Second-order bounds on the dipole moment μ_z of quartet BeN

BeN has a bond of 1.61 Å, with z pointing from Be to N. Ĥ is the Coulomb Hamiltonian of 7 electrons (4 more are frozen) in 8 orbitals: 3σ² 4σ² 1π² 5σ¹ of Hartree–Fock (ROHF) in cc-pVTZ, and the 3 virtual combinations closest to the ANO-RCC-MB space. Its rounded integrals define a finite-basis problem, not the continuum one. Energies are in Eh, with totals counted from E(ROHF) = −69.006 Eh. The spin-averaged Fock levels are 3σ −0.969 (81% on N), 4σ −0.463 (91% on N), 1π −0.174 (92% on N), 5σ −0.131 (98% on Be), 2π 0.163 (92% on Be) and 6σ 0.429 (74% on Be). Percentages are uncertified weights of orbitals on atoms and, below, of vectors in excitations i → a of the ROHF determinant (only the largest are listed).

ψ is the lowest of 352 ⁴A₂ states (in C₂v), and A is the dipole moment μ_z, Σqz over all charges q, about the centre of nuclear charge (in D). Operators are projected on these states. Enclose ⟨A⟩ in ψ with a width quadratic in the error of the trial states φ: Ritz vectors in the Hartree–Fock determinant's Krylov spaces. A sharp floor under the second level may be used. Bounds are rounded outwards. Widths are taken from the printed bounds; other table entries, intermediate steps and diagnostics use unrounded values.

As exceptions, shares of the width and ratios quoted in the text come from the printed numbers. The bound s on the sine of φ's angle to ψ is rounded up.

The one-electron matrix of A has the rounded eigenvalues −4.89, −2.69 (×2), −1.21, 2.28, 5.05 (×2), 9.1, and the frozen electrons add 4.22. Filling the unrounded ones from either end with 5 up spins and 2 down spins gives A₋ = −12.6 ≤ A ≤ A₊ = 38.7. The second ⁴A₂ level (67% 4σ → 5σ), rounded down, is β = 0.138. A verified Cholesky factorization of Ĥ − β plus a rank-one term proves that only ψ lies below it (this step needs the whole matrix, and is not timed below). Let E and a be the means in φ, r = (Ĥ − E)φ, σ = ‖r‖ and f = (A − a)φ. By Temple and Eckart, the sine of φ's angle to ψ is at most s = σ/√(σ² + (β − E)²).

For x ⊥ φ, subtracting [Ĥ, |x⟩⟨φ| − |φ⟩⟨x|] from A leaves ⟨A⟩ unchanged since ψ is an eigenstate (the hypervirial theorem). In φ, the mean becomes a′ = a − 2⟨r, x⟩ and the spread ρ = ‖f − Kx‖, where K is Ĥ − E projected off φ. Splitting ψ along and across φ then puts ⟨A⟩ between a′ ∓ 2sρ + s²(A∓ − a′ ∓ 2σ‖x‖), and solving Kx ≈ f removes the term linear in s.

Krylov 12 has E = −0.0278 and σ = 0.003968, so s = 0.003968/√(0.003968² + 0.1658²) ≈ 0.0240. It has a = −1.1926, ‖f‖ = 4.319 and ⟨r, f⟩ = −0.000451. On f, K has mean 0.45966 and root mean square 0.48947, so the best multiple is x = (0.45966/0.48947²) f = 1.92 f, with ρ = 4.319×√(1 − (0.45966/0.48947)²) ≈ 1.48. With x minimizing ρ among m vectors f, Kf, …:
m | ms | ρ | ‖x‖ | a′ | 2sρ | lower | upper
0 | – | 4.32 | 0 | −1.1926 | 0.207 | −1.41 | −0.96
1 | 0.6 | 1.48 | 8.29 | −1.1909 | 0.0710 | −1.27 | −1.09
2 | 2 | 1.08 | 9.21 | −1.1901 | 0.0517 | −1.25 | −1.11
4 | 4 | 0.548 | 10.4 | −1.1907 | 0.0262 | −1.224 | −1.141
8 | 6 | 0.179 | 11.3 | −1.1896 | 0.00856 | −1.205 | −1.158
16 | 9 | 0.00502 | 11.6 | −1.1880 | 0.000240 | −1.195 | −1.164
32 | 14 | 8.80×10⁻⁷ | 11.6 | −1.1880 | 4.21×10⁻⁸ | −1.195 | −1.165

At m = 16 the bounds are −1.1880 − 0.000240 − 0.000573×(11.41 + 0.092) and −1.1880 + 0.000240 + 0.000573×(39.89 + 0.092). The two terms in ρ are then 1.5% of the width, against 92% at m = 0. The last x is 41% 4σ → 5σ, 23% 1π → 2π and 18% 5σ → 6σ, and its largest contributions to a′ − a are −0.013 (1π → 2π), 0.0064 (4σ → 5σ) and 0.0055 (5σ → 6σ).

Diagonalization gives −1.1878, from which these errors are counted. Each row uses the first m within 15% of its best width, and the last column divides its width by 0.459, the distance from ROHF's −1.647 to the uncertified true −1.188 (A₋ or A₊ marks a bound no better than that):
φ | dimension | σ | s | error of a | of the last a′ | width at m = 0 | m used | lower | upper | relative width
ROHF | 1 | 0.174 | 0.784 | −0.46 | −0.038 | 44 | 1 | A₋ | 28 | 88
Krylov 2 | 2 | 0.0744 | 0.423 | −0.37 | −0.028 | 18 | 4 | −5 | 7 | 26
Krylov 4 | 4 | 0.0343 | 0.205 | −0.20 | −0.025 | 5.6 | 8 | −1.9 | 0.6 | 5.4
Krylov 6 | 6 | 0.0222 | 0.134 | −0.076 | −0.012 | 3.2 | 8 | −1.5 | −0.4 | 2.4
Krylov 8 | 8 | 0.0122 | 0.0735 | −0.024 | −0.0038 | 1.7 | 16 | −1.26 | −0.97 | 0.63
Krylov 12 | 12 | 0.00397 | 0.0240 | −0.0048 | −0.00019 | 0.45 | 16 | −1.195 | −1.164 | 0.068
Krylov 16 | 16 | 0.000844 | 0.00510 | −0.00029 | −2.1×10⁻⁶ | 0.090 | 16 | −1.1882 | −1.1867 | 0.0033

From Krylov 2 to Krylov 16, s falls 83-fold, the plain width 200-fold and the corrected one 8000-fold. The ROHF value, −1.64653, is first excluded by Krylov 6, and Krylov 16 proves that correlation in this space raises ⟨A⟩ by 0.4583 to 0.4599 D. ⟨A⟩ is negative, as Krylov 6 is the first to prove, so that the N end is the negative one. Of the uncertified shift, 0.459, changes of occupation (chiefly 3σ −0.014, 4σ −0.030, 1π −0.008, 2π +0.035 and 6σ +0.022) supply 0.288. The other 0.171 is off-diagonal, A_pq times the density matrix, with its largest terms from 1π–2π (4×1.68×0.0278 ≈ 0.19), 4σ–5σ (2×1.32×0.0625 ≈ 0.17) and 5σ–6σ (2×2.53×(−0.0326) ≈ −0.16).

Changing Be–N from 1.61 Å, with new orbitals, Krylov 16 gives:
Be–N | ROHF | range | s | m | ρ | a′ | lower | upper
1.40 Å | −1.07 | [−11.6, 35] | 0.0026 | 16 | 0.0035 | −0.77360 | −0.77369 | −0.77334
1.90 Å | −2.36 | [−14.2, 43.7] | 0.018 | 16 | 0.013 | −1.473 | −1.478 | −1.459
2.20 Å | −2.85 | [−15.9, 49] | 0.045 | 16 | 0.023 | −0.96 | −0.99 | −0.85

So ⟨A⟩ is lower at 1.90 Å than at any other value shown.